Ising model on the ABC-stacked kagome lattice, with J₁, J₂ and Y

The infinite ABC-stacked kagome lattice has sites (3,0,0), (1,1,0), (0,1,1), repeated with periods (2,0,1), (0,2,−1) and (−2,2,1), with metric R² = x² + xy + y² + 4z². Each site has a spin σ = ±1, and H = Σ J σᵢσⱼ + Σ Y σᵢσⱼσₖσₗ, counting each pair once, with couplings labelled by symmetry class. Y acts on every image of the tetrahedron (1,1,0), (−1,2,0), (0,3,0), (0,1,1) (2 per site).

class | R² | example | pairs per site
1 | 3 | (3,0,0) to (1,1,0) | 2
2 | 5 | (1,1,0) to (0,1,1) | 2

Bound the ground-state energy per site, E₀, for (J₁, J₂, Y) = (3, 1, 1), (5, −1, 1) and (3, 2, −1).

With spatial averages C = ⟨σᵢσⱼ⟩ and U = ⟨σᵢσⱼσₖσₗ⟩, the energy per site is E = 2J₁C₁ + 2J₂C₂ + 2YU. An inequality that holds in every state of a small cluster can be averaged over all the cluster's symmetry images. That makes it a linear constraint on these moments in any configuration, periodic or not. Below, a, b, c, … are the values on a cluster's sites, in order, and brackets give the classes of their pairs. Each step adds a constraint that the last optimum violates, and minimizes E again. The steps were picked from a wider search, with the final certificate known.

For (3, 1, 1), E = 6C₁ + 2C₂ + 2U. Term by term, E ≥ −10 at the moments (C₁, C₂, U) = (−1, −1, −1).
On the equilateral triangle a (2,−1,0), b (3,0,0), c (1,1,0) [all pairs in class 1], ⟨(a+b+c)²⟩ = 3 + 6C₁ ≥ 1, as the sum is odd, so L₁ = 1 + 3C₁ ≥ 0. It was −2 at the last optimum; now linear programming gives E ≥ −6 at (−1/3, −1, −1).
On the triangle a (1,1,0), b (0,1,1), c (1,2,1) [bc in class 1; ab, ac in 2], (a+b+c)² ≥ 1 gives L₂ = 1 + C₁ + 2C₂ ≥ 0. It was −4/3; now E ≥ −14/3 at (−1/3, −1/3, −1).
On the tetrahedron a (1,1,0), b (−1,2,0), c (0,3,0), d (0,1,1), add these lines, whose means follow the arrows:
  ac + bc → 2C₁
  ad + bd → 2C₂
  2abcd → 2U
Over 2⁴ states the least sum is −2, so L₃ = 1 + C₁ + C₂ + U ≥ 0. It was −2/3; now E ≥ −10/3 at (−1/3, −1/3, −1/3).
The certificate is E + 10/3 = (4/3)L₁ + 2L₃, in which no term is negative. From above, a search of periodic cells suggests σ = +1 only where y ≡ 0 mod 2 (3-site cell). Per cell 4 of 6 and 4 of 6 pairs are antiparallel, which matches the optimum, so E₀ = −10/3.
Relative to the ordering energy (a uniformly random configuration’s energy minus this one’s), 10/3, the gap went 200%, 80%, 40%, 0, and dropping one constraint reopens it to 80% (L₁) or 40% (L₃). For general couplings the multipliers are (2J₁ − J₂ − Y)/3 on L₁, J₂ − Y on L₂ and 2Y on L₃. Varying Y alone, the proof holds for 0 ≤ Y ≤ 1. Below 0 the structure is beaten by σ = −1 only at (1,1,0), (1,2,1), (1,0,2), with periods (2,2,0), (−2,4,0), (0,2,2) (6-site cell), with moments (−1/3, −1/3, 1/3).

For (5, −1, 1), E = 10C₁ − 2C₂ + 2U. With L₁ to L₃, E ≥ −22/3 at (−1/3, 1, −1).
On the sites of L₂, (b+c−a)² ≥ 1 gives L₄ = 1 + C₁ − 2C₂ ≥ 0. It was −4/3; now E ≥ −6 at (−1/3, 1/3, −1).
On a (1,1,0), b (−1,2,0), c (0,3,0), d (0,1,1), e (1,2,1), add:
  de → C₁
  abcd + abce → 2U
Over 2⁵ states the least sum is −1, so L₅ = 1 + C₁ + 2U ≥ 0. It was −4/3; now E ≥ −14/3 at (−1/3, 1/3, −1/3).
The certificate is E + 14/3 = (8/3)L₁ + L₄ + L₅. Take σ = −1 only at (0,1,1), (1,0,2), with periods (2,2,0), (−2,4,0), (0,2,2) (6-site cell). Per cell 8 of 12 and 4 of 12 pairs are antiparallel, which matches the optimum, so E₀ = −14/3.
Relative to the ordering energy, 14/3, the gap went 57%, 29%, 0, and dropping one constraint reopens it to 114% (L₁), 29% (L₄) or 29% (L₅). As U = −1/3 − (1/6)L₁ + (1/2)L₅, any configuration within ε of E₀ has −1/3 − (1/16)ε ≤ U ≤ −1/3 + (1/2)ε.

For (3, 2, −1), E = 6C₁ + 4C₂ − 2U. With L₁ to L₅, E ≥ −16/3 at (−1/3, −1/3, 1).
On the sites of L₅, add:
  de → C₁
  −(abcd + abce) → −2U
Over 2⁵ states the least sum is −1, so L₆ = 1 + C₁ − 2U ≥ 0. It was −4/3; now E ≥ −4 at (−1/3, −1/3, 1/3).
The certificate is E + 4 = L₁ + 2L₂ + L₆. Take σ = −1 only at (1,1,0), (1,2,1), (1,0,2), with periods (2,2,0), (−2,4,0), (0,2,2) (6-site cell). Per cell 8 of 12 and 8 of 12 pairs are antiparallel, which matches the optimum, so E₀ = −4.
Relative to the ordering energy, 4, the gap went 33%, 0, and dropping one constraint reopens it to 50% (L₁), 67% (L₂) or 33% (L₆). The simpler choice of σ = +1 only where y ≡ 0 mod 2 (3-site cell) has moments (−1/3, −1/3, −1/3), so the certificate's nonzero term is L₆ = 4/3, and it lies 4/3 above the lower bound.

The searches whose results were kept took 0.9 s.